Casimir bounds for Fe₁₁Cr₂ as a 13-site fragment of the kagome lattice

Sites 1, 2, 3, 5, 7…13 are Fe³⁺ (s = 5/2); sites 4, 6 are Cr³⁺ (s = 3/2). H = Σ J Sᵢ·Sⱼ over 17 bonds (model values, cm⁻¹):
J = 20 on 1–4, 2–4, 3–6, 4–7, 4–8, 6–7
J = 10 on 1–2, 5–9, 5–10, 7–8, 8–9, 8–11, 9–10, 9–11, 11–12, 11–13, 12–13
Bound E₀, the lowest of its 5.8×10⁹ energies, by splitting H into solvable pieces.

Bounds, including those in the coupled state's steps, are rounded outwards (lower ones down, upper ones up). Gaps, the slack and its shares come from the printed numbers.

If H is a sum of pieces, E₀ is at least the sum of their lowest eigenvalues. S(A) sums the spins on the sites A, so S(A)² = Σ s(s+1) + 2Σ Sᵢ·Sⱼ. Two such spins of sizes a and b, coupled to c (written a ⊗ b → c), have S(A)·S(B) = [c(c+1) − a(a+1) − b(b+1)]/2. Images are under the 16 symmetries generated by (1 2), (12 13), (5 10) and (5 12)(9 11)(10 13).

Minimizing each bond, E₀ ≥ −11×10×(5/2)×(5/2 + 1) − 6×20×(3/2)×(5/2 + 1) = −1592.5. That would need S₉·S(5,8,10,11) = −4×8.75 = −35, below its minimum −27.5.

A star is a site with some of its neighbours. A linear program shares the couplings among stars:
  15 S₄·S(1,2,7,8) ≥ −15×(3/2)×(10 + 1) = −247.5
  5 S₈·S(4,7,9,11) ≥ −5×(5/2)×(9 + 1) = −125
  5 S₉·S(5,8,10,11) ≥ −5×(5/2)×(10 + 1) = −137.5; likewise S₁₁·S(8,9,12,13)
  5 S₁·S(2,4) ≥ −5×(5/2)×(4 + 1) = −62.5; likewise S₂·S(1,4)
  5 S₅·S(9,10) ≥ −5×(5/2)×(5 + 1) = −75; likewise S₁₀·S(5,9), S₁₂·S(11,13) and S₁₃·S(11,12)
  20 S₆·S(3,7) ≥ −20×(3/2)×(5 + 1) = −180
  5 S₇·S(4,8) ≥ −5×(5/2)×(4 + 1) = −62.5
Pairs in several pieces get their full J: 2×5 = 10 on 1–2, 5–9, 5–10, 7–8, 8–9, 9–11; 15 + 5 = 20 on 1–4, 4–7, 4–8 (and pairs equivalent by symmetry). So E₀ ≥ −247.5 − 125 − 2×137.5 − 2×62.5 − 4×75 − 180 − 62.5 = −1315. No weights do better: ⟨Sᵢ·Sⱼ⟩ = −8 on 1–2; −4.5 on 1–4, 2–4; −5.25 on 3–6; −3.75 on 4–7, 4–8, 6–7; −6.25 on 5–9, 8–9, 8–11, 9–10, 11–12, 11–13; −8.75 on 5–10, 7–8, 9–11, 12–13 obeys all such inequalities at this energy. But it makes S(5,9,10)² = 26.25 + 2×(−2×6.25 − 8.75) = −16.25, below its minimum 0.75.

Adding triangles:
  10 S₄·S(1,2,7,8) ≥ −10×(3/2)×(10 + 1) = −165
  5 S(1,2,4)² ≥ 5×(1/2)×(3/2) = 3.75
  5 S(4,7,8)² ≥ 5×(1/2)×(3/2) = 3.75
  5 S(5,9,10)² ≥ 5×(1/2)×(3/2) = 3.75; likewise S(11,12,13)²
  20 S₆·S(3,7) ≥ −20×(3/2)×(5 + 1) = −180
  5 S(8,9,11)² ≥ 5×(1/2)×(3/2) = 3.75
Pairs in several pieces get their full J: 2×10 = 20 on 1–4, 4–7, 4–8 (and pairs equivalent by symmetry). Subtract the squares' s(s+1) terms, 10×3.75 + 65×8.75 = 606.25. So E₀ ≥ −165 + 3.75 + 3.75 + 2×3.75 − 180 + 3.75 − 606.25 = −932.5.

S(A)², S(B)² and S(A)·S(B) commute, so mixed pieces are solvable too, bonded or not:
  −2.5 S(1,2)·S(4,7,8) + 0.5 S(1,2)² + 2 S(4,7,8)² is least at 5 ⊗ 5/2 → 15/2: −2.5×12.5 + 0.5×30 + 2×8.75 = 1.25
  18.5 S₄·S(1,2,7,8) + 2.5 S(1,2,7,8)² is least at 3/2 ⊗ 5 → 7/2: 18.5×(−9) + 2.5×30 = −91.5
  −2.5 S(7,8)·S(1,2,4) + 0.5 S(7,8)² + 2 S(1,2,4)² is least at 5 ⊗ 5/2 → 15/2: −2.5×12.5 + 0.5×30 + 2×8.75 = 1.25
  5 S(5,9,10)² ≥ 5×(1/2)×(3/2) = 3.75; likewise S(11,12,13)²
  20 S₆·S(3,7) ≥ −20×(3/2)×(5 + 1) = −180
  5 S(8,9,11)² ≥ 5×(1/2)×(3/2) = 3.75
Pairs in several pieces get their full J: 5 + 4 + 1 = 10 on 1–2, 7–8; 18.5 + 4 − 2.5 = 20 on 1–4, 4–7, 4–8; 5 − 2×2.5 = 0 on 1–7, 1–8 (and pairs equivalent by symmetry). Subtract the squares' s(s+1) terms, 65×8.75 + 4×3.75 = 583.75. So E₀ ≥ 1.25 − 91.5 + 1.25 + 2×3.75 − 180 + 3.75 − 583.75 = −841.5.

Any state's mean energy bounds E₀ from above. A collinear state with 4, 5, 6, 11 down frustrates 1–2, 7–8, 8–9, 9–10, 12–13 and gives −6×75 − 6×62.5 + 5×62.5 = −512.5. In a coupled state Sᵢ acts as gᵢS(A) (projection theorem), with g = 1 at first. Joining A to B adds the energy K times the product S(A)·S(B), where K = Σ J gᵢgⱼ over the bonds between them:
  Align S(3,7) to 5: g = 1/2.
  S₅ with S₁₀, 5/2 ⊗ 5/2 → 2: product (6 − 8.75 − 8.75)/2 = −5.75, K = 10, energy −57.5; g scales by 1/2 and 1/2.
  S₁₂ with S₁₃, 5/2 ⊗ 5/2 → 2: product (6 − 8.75 − 8.75)/2 = −5.75, K = 10, energy −57.5; g scales by 1/2 and 1/2.
  S(5,10) with S₈, 2 ⊗ 5/2 → 9/2: product (24.75 − 6 − 8.75)/2 = 5, K = 0, energy 0; g scales by (6 + 5)/24.75 = 4/9 and 5/9.
  S₁ with S₂, 5/2 ⊗ 5/2 → 3: product (12 − 8.75 − 8.75)/2 = −2.75, K = 10, energy −27.5; g scales by 1/2 and 1/2.
  S₁₁ with S(12,13), 5/2 ⊗ 2 → 1/2: product (0.75 − 8.75 − 6)/2 = −7, K = 2×10×(1/2) = 10, energy −70; g scales by (8.75 − 7)/0.75 = 7/3 and −4/3.
  S₉ with S(11,12,13), 5/2 ⊗ 1/2 → 2: product (6 − 8.75 − 0.75)/2 = −1.75, K = 10×(7/3) = 70/3, energy −245/6; g scales by (8.75 − 1.75)/6 = 7/6 and −1/6.
  S(5,8,10) with S(9,11,12,13), 9/2 ⊗ 2 → 5/2: product (8.75 − 24.75 − 6)/2 = −11, K = 2×10×(2/9)×(7/6) + 10×(5/9)×(7/6) + 10×(−7/18)×(5/9) = 770/81, energy −8470/81; g scales by (24.75 − 11)/8.75 = 11/7 and −4/7.
  S(3,7) with S₆, 5 ⊗ 3/2 → 7/2: product (15.75 − 30 − 3.75)/2 = −9, K = 2×20×(1/2) = 20, energy −180; g scales by (30 − 9)/15.75 = 4/3 and −1/3.
  S(3,6,7) with S(5,8…13), 7/2 ⊗ 5/2 → 4: product (20 − 15.75 − 8.75)/2 = −2.25, K = 10×(2/3)×(55/63) = 1100/189, energy −275/21; g scales by (15.75 − 2.25)/20 = 27/40 and 13/40.
  S(1,2) with S(3,5…13), 3 ⊗ 4 → 7: product (56 − 12 − 20)/2 = 12, K = 0, energy 0; g scales by (12 + 12)/56 = 3/7 and 4/7.
  S(1,2,3,5…13) with S₄, 7 ⊗ 3/2 → 11/2: product (35.75 − 56 − 3.75)/2 = −12, K = 2×20×(3/14) + 20×(9/35) + 20×(143/882) = 7478/441, energy < −203.48.
So E₀ ≤ −2×57.5 − 27.5 − 70 − 245/6 − 8470/81 − 180 − 275/21 − 203.48 < −754.47, with S = 11/2.

method | certified E₀ | relative gap to −788.50
17 bonds | ≥ −1592.50 | 102%
+ 55 stars | ≥ −1315.00 | 67%
+ 5 triangles | ≥ −932.50 | 18%
7 pieces as above | ≥ −841.50 | 6.7%
best mixed pieces found on pairs, ≤ 6 connected sites, stars or bicliques (0.6 s) | ≥ −840.48 | 6.6%
SDP, ⟨O†O⟩ ≥ 0 for O linear in the spins (33 moments, <0.1 s) | ≥ −947.88 | 20%
SDP, O quadratic (792 moments, 0.8 s) | ≥ −803.60 | 1.9%
collinear | ≤ −512.50 | 35%
coupled | ≤ −754.47 | 4.3%
matrix-product state (80 multiplets kept, S = 9/2, 9 s) | ≤ −788.50 | 0

Uncertified ⟨Sᵢ·Sⱼ⟩, averaged over images, in the matrix-product state (coupled state in brackets): −2.75 (−2.75) on 1–2, −2.70 (−2.57) on 1–4, −4.59 (−4.50) on 3–6, −2.38 (−3.09) on 4–7, −2.19 (−1.95) on 4–8, −3.23 (−3.18) on 5–9, −5.75 (−5.75) on 5–10, −4.34 (−4.50) on 6–7, −3.16 (−1.31) on 7–8, −3.94 (−2.38) on 8–9, −2.85 (−4.08) on 9–11. The last split's slack, −788.5 + 841.5 = 53, divides among its pieces by how far their means in that state (from unrounded correlations) exceed their minima:
piece | mean | minimum | share with images
5 S(8,9,11)² | 24 | 3.75 | 38%
5 S(5,9,10)² | 9.1 | 3.75 | 20%
−2.5 S(1,2)·S(4,7,8) + 0.5 S(1,2)² + 2 S(4,7,8)² | 11.5 | 1.25 | 19%
−2.5 S(7,8)·S(1,2,4) + 0.5 S(7,8)² + 2 S(1,2,4)² | 7.4 | 1.25 | 12%
18.5 S₄·S(1,2,7,8) + 2.5 S(1,2,7,8)² | −87.3 | −91.5 | 8%
20 S₆·S(3,7) | −178.5 | −180 | 3%